The ground-state spin of Cr₁₂ as a cubane inside an eight-membered ring

All 12 sites are Cr³⁺ (s = 3/2). H = Σ J Sᵢ·Sⱼ over 26 bonds (model values, cm⁻¹):
J = 12 on 1–5, 2–7, 3–9, 4–11
J = 10 on 1–6, 1–12, 2–6, 2–8, 3–8, 3–10, 4–10, 4–12
J = 8 on 1–2, 1–4, 2–3, 3–4
J = 6 on 1–3, 2–4, 5–6, 5–12, 6–7, 7–8, 8–9, 9–10, 10–11, 11–12
Without diagonalizing, which total spin from 0 to 18 has the least energy E(S)? M is the total Sᶻ.

Bounds are rounded outwards (lower ones down, upper ones up). Differences and the percentage come from the printed bounds.

Lieb–Mattis fails on the loop 1–2–3–1, with its 3 antiferromagnetic bonds. A best collinear state turns 3…7 down and frustrates 10 bonds, for an energy −495 + 2×162 = −171 and |M| = 3. Others tie with it at |M| = 0.

S(A) sums the spins on the sites A, and a ⊗ b → c gives the sizes of two spins and of their sum. In a coupled state Sᵢ acts as gᵢS(A) (projection theorem), with g = 1 at first. Joining A to B adds the energy K times the product S(A)·S(B), where K = Σ J gᵢgⱼ over the bonds between them:
  Align S(2,5) to 3: g = 1/2.
  Align S(3,11) to 3: g = 1/2.
  Align S(4,9) to 3: g = 1/2.
  Align S(6,8) to 3: g = 1/2.
  S(6,8) with S₇, 3 ⊗ 3/2 → 5/2: product (8.75 − 12 − 3.75)/2 = −3.5, K = 2×6×(1/2) = 6, energy −21; g scales by (12 − 3.5)/8.75 = 34/35 and 1/35.
  S(3,11) with S₁₀, 3 ⊗ 3/2 → 5/2: product (8.75 − 12 − 3.75)/2 = −3.5, K = 10×(1/2) + 6×(1/2) = 8, energy −28; g scales by (12 − 3.5)/8.75 = 34/35 and 1/35.
  S(3,10,11) with S(4,9), 5/2 ⊗ 3 → 1/2: product (0.75 − 8.75 − 12)/2 = −10, K = 8×(17/35)×(1/2) + 2×12×(17/35)×(1/2) + 10×(1/35)×(1/2) + 6×(1/35)×(1/2) = 8, energy −80; g scales by (8.75 − 10)/0.75 = −5/3 and 8/3.
  S(2,5) with S(6,7,8), 3 ⊗ 5/2 → 1/2: product (0.75 − 12 − 8.75)/2 = −10, K = 2×10×(17/35)×(1/2) + 12×(1/35)×(1/2) + 6×(17/35)×(1/2) = 227/35, energy −454/7; g scales by (12 − 10)/0.75 = 8/3 and −5/3.
  S₁ with S(2,5,6,7,8), 3/2 ⊗ 1/2 → 1: product (2 − 3.75 − 0.75)/2 = −1.25, K = 8×(4/3) + 12×(4/3) + 10×(−17/21) = 130/7, energy −325/14; g scales by (3.75 − 1.25)/2 = 5/4 and −1/4.
  S(1,2,5,6,7,8) with S₁₂, 1 ⊗ 3/2 → 1/2: product (0.75 − 2 − 3.75)/2 = −2.5, K = 10×(5/4) + 6×(−1/3) = 10.5, energy −26.25; g scales by (2 − 2.5)/0.75 = −2/3 and 5/3.
  S(1,2,5,6,7,8,12) with S(3,4,9,10,11), 1/2 ⊗ 1/2 → 0: product (0 − 0.75 − 0.75)/2 = −0.75, K = 4250/441, energy −2125/294.
So min E ≤ −21 − 28 − 80 − 454/7 − 325/14 − 26.25 − 2125/294 < −250.54, with S = 0. A matrix-product state certifies E(0) ≤ −284.77. Any sector with a lower bound above that is out.

Split H − 30M into solvable pieces and their symmetry images, whose minima add up to a lower bound. M′ is a piece's own M:
  (2/3) S₁·S(3,6,12) is least at 3/2 ⊗ 9/2 → 3: (2/3)×(−33/4) = −11/2; likewise S₂·S(4,6,8), S₃·S(1,8,10) and S₄·S(2,10,12)
  (5/3) S(1,2,6)² is least at spin 1/2: (5/3)×(3/4) = 5/4; likewise S(1,4,12)², S(2,3,8)² and S(3,4,10)²
  3 S(1,5,6)² − 15M′ is least at spin 3/2: 3×(15/4) − 15×(3/2) = −45/4 [8 images]
  (7/3) S(1,2,3,4)² is least at spin 0: (7/3)×0 = 0
Bonds in several pieces get their full J: 14/3 + 10/3 = 8 on 1–2; 14/3 + 2×2/3 = 6 on 1–3; 2×6 = 12 on 1–5; 6 + 10/3 + 2/3 = 10 on 1–6 (and bonds equivalent by symmetry). The pieces' fields total 2×15 = 30 on every site. Subtract the squares' s(s+1) terms, 380. The sum is −4×11/2 + 4×5/4 − 8×45/4 − 380 = −487, so at M = S, E(S) ≥ −487 + 30S. That reaches −284.77 at S ≈ 6.74, and excludes S ≥ 7.

A moment bound minimizes ⟨H⟩ requiring only ⟨O†O⟩ ≥ 0 for spin polynomials O of a given degree (at degree 3, scalars and vectors on connected sites), and that S² acts as S(S+1) in the moments used. Optimality adds two facts about a sector's lowest state: ⟨[H, Sᵢ·Sⱼ×Sₖ]⟩ = 0, and ⟨[O, [H, O]]⟩ ≥ 0 for O = Σ c Sᵢ·Sⱼ. Certified bounds on E(S) (costs are for S = 0), with a dash where one wasn't run:
S | multiplets | degree 1 (13 moments, <0.1 s) ≥ | degree 2 (330, 0.3 s) ≥ | + optimality (330, 0.7 s) ≥ | + degree 3 (2624, 14 s) ≥ | trial ≤
0 | 52,844 | −360.01 | −297.99 | −295.62 | −289.98 | −284.77
1 | 149,226 | −357.01 | −295.47 | −293.27 | −288.00 | −282.71
2 | 220,286 | −351.01 | −289.96 | −287.92 | −282.89 | –
3 | 256,816 | −342.01 | −281.48 | – | – | –
4 | 258,192 | −330.01 | −269.98 | – | – | –
5 | 231,308 | −315.01 | −255.38 | – | – | –
6 | 187,396 | −297.01 | −237.49 | – | – | –
The spins not listed are already excluded.

Degree 1 removes none; degree 2 removes S = 3 to 6; optimality removes none; degree 3 removes S = 2. E(0) is enclosed to 5.21 cm⁻¹ (1.8% of 284.77). The bounds don't decide between S = 0 and 1. The trial energy for S = 1 is 2.06 cm⁻¹ above that for 0, and E(1) is enclosed to 5.29.

Uncertified, symmetrized ⟨Sᵢ·Sⱼ⟩ at S = 0 in the last relaxation (trial state in brackets), for one bond of each symmetry class: −0.78 (−1.00) on 1–2, −0.51 (0.12) on 1–3, −1.85 (−1.74) on 1–5, −1.34 (−1.28) on 1–6, −1.30 (−1.41) on 5–6.